Two protons and four neutrons in the 0d5/2 shell with a Gaussian force: bounds on the lowest T = 1 level

Two protons and four neutrons occupy one j = 5/2 orbit, a finite basis of 12 states, as in the simplest model of ²²Ne on a ¹⁶O core. In MeV,
H = −2 n₀ − 1.1 n₁ − 0.5 n₂ − 0.68 n₃ − 0.24 n₄ − 1.22 n₅,
where n_J counts the pairs of angular momentum J = 0, …, 5 (isospin 1 for even J, 0 for odd). The pair energies come, scaled and rounded, from an attraction ∝ exp(−r²/μ²) that acts only in even partial waves, with μ = 0.5 in units of the oscillator length. Bound E, the lowest of the 23 levels with isospin T = 1 and any total spin I.

After allowing for any numerical error, bounds are rounded outwards (lower ones down, upper ones up), and the certificate's collected terms down. Gaps and percentages come from the printed numbers.

⟨H⟩ depends only on the mean n_J ≥ 0, so minimizing it under any conditions that every state obeys bounds E from below. There are 6·5/2 = 15 pairs, so E ≥ 15·(−2) = −30. Written as a sum over pairs, T² fixes Y = n₀ + n₂ + n₄ at T(T + 1)/2 + 3·6·4/8 = 10. These sum rules give −26.10, at n₀ = 10 and n₅ = 5.

The square of the rank-k multipole operator (k = 1, …, 5) can't be negative. Recoupled into pairs, it is G_k = 6 + 2 Σ R_k(J) n_J ≥ 0, with R_k(J) = −6(−1)^J{5/2 5/2 J; 5/2 5/2 k} (a 6j symbol). The isovector one (k ≥ 1) is G′_k = 18 + 2 (Σ_(J even) − 3 Σ_(J odd)) R_k(J) n_J ≥ 0. The SO(5) quasi-spin Casimir gives n₀ = [(6 − v)(12 − v)/4 + t(t + 1) − 2]/6 at seniority v and reduced isospin t. State counting allows (v, t) = (0, 0), (2, 1), (4, 1) and (4, 0), with n₀ = 8/3, 5/3, 2/3 and 1/3, so 1/3 ≤ n₀ ≤ 8/3.

Of these 12 inequalities the minimum violates seven. Each step imposes the violated one that raises the bound most. Only the closest runners-up are named, and bounds come from the unrounded minima.
1. Imposing n₀ ≤ 8/3 gives E ≥ −15.10, at n₀ = 8/3, n₂ = 22/3 and n₅ = 5. In its place, G₃ (which was −13) would give −19.31, G₅ (which was −14) would give −19.32 and G₁ (which was −6.9) would give −20.82.
2. G₅ = 6 − (462 n₀ − 330 n₁ + 165 n₂ − 55 n₃ + 11 n₄ − n₅)/231 is −4.55 there. Imposing G₅ ≥ 0 gives E ≥ −14.72, at n₀ = 8/3, n₁ ≈ 3.19, n₂ = 22/3 and n₅ ≈ 1.81. In its place, G₁ (which was −1.8) would give −14.81 and G′₁ (which was −18) would give −14.87.
3. G₁ = 6 − (70 n₀ + 62 n₁ + 46 n₂ + 22 n₃ − 10 n₄ − 50 n₅)/35 is −12 there. Imposing G₁ ≥ 0 gives E ≥ −13.93, at n₀ = 8/3, n₁ = 125/91, n₂ ≈ 3.443, n₄ = 354/91 and n₅ = 330/91. In its place, G′₅ (which was −6.3) would give −14.24.
Now all 12 hold. For a certificate, subtract the conditions with rounded multipliers, collect terms, and give all 15 pairs the lowest coefficient:
H ≥ H − 1.156 (8/3 − n₀) − 0.2321 G₅ − 0.0658 G₁ − 1.067 (Y − 10)
≥ 5.7999 − 1.3152 n₀ − 1.3151 n₁ − 1.3148 n₂ − 0.6940 n₃ − 1.3148 n₄ − 1.3151 n₅
≥ 5.7999 − 15·1.3152 ≥ −13.93.
Leaving out one group at a time, the linear program falls to −14.73 without the odd-rank G_k, and can spare seniority, the G′_k or the even-rank G_k.

Trial states in this sector bound E from above. The one of seniority 0, with n_J ≈ 2.67, 0.71, 2.62, 1.67, 4.71, 2.62, gives E ≤ −12.88. The best T = 1 vector in 29 determinants (9 ms), with n_J ≈ 2.58, 0.93, 2.94, 1.19, 4.49, 2.88, gives E ≤ −13.044. The best vector's excess of 0.886 MeV over −13.93 comes from the certificate's terms (multiplier times value in the unrounded state), led by 0.6212·1.19 for n₃ (83%), 1.156·0.0900 for (8/3 − n₀) (12%) and 0.2321·0.154 for G₅ (4%). The other 1% is rounding and smaller terms.

For O of the form a†a†a† (T1) or a†a†a (T2), the three-body terms of O†O + OO† ≥ 0 cancel, which leaves 25 matrix conditions on the n_J, of size ≤ 6. Step 3 violates 14, above all T2 at rank 1/2 and isospin 1/2. That one implies −73 n₀ − 129 n₁ + 139 n₂ + 240 n₃ − 68 n₄ − 7 n₅ ≥ 0, where step 3 has −183, and this cut alone gives −13.48. With all 25, a minimum (uncertified) has n_J ≈ 2.57, 0.95, 2.97, 1.14, 4.46, 2.91.
conditions | E ≥ | gap | time
sum rules | −26.10 | 374% | <1 ms
linear program | −13.93 | 25% | <1 ms
+ T1 | −13.34 | 8.5% | 10 ms
+ T2 | −13.065 | 0.60% | 50 ms
Gaps to the upper bound are shares of the 3.490 MeV of binding below −9.554, the mean energy of all T = 1 states. So −13.065 ≤ E ≤ −13.044 MeV, with the lower bound from the T2 row, whose own certificate isn't printed.

With two protons, other numbers of neutrons and the least isospin that each allows, the two lower bounds and the upper one are:
neutrons | levels | linear program | + T1, T2 | E ≤
2 | 13 | −8.54 | −8.15 | −8.12
3 | 24 | −10.48 | −10.19 | −9.56
4 | 23 | −13.93 | −13.07 | −13.04
5 | 11 | −15.28 | −15.09 | −14.54
6 | 3 | −18.04 | −18.04 | −18.03
The second difference E(3) + E(5) − 2E(4) is therefore between 0.80 and 2.04 MeV. So E(4) lies below the mean of its neighbours.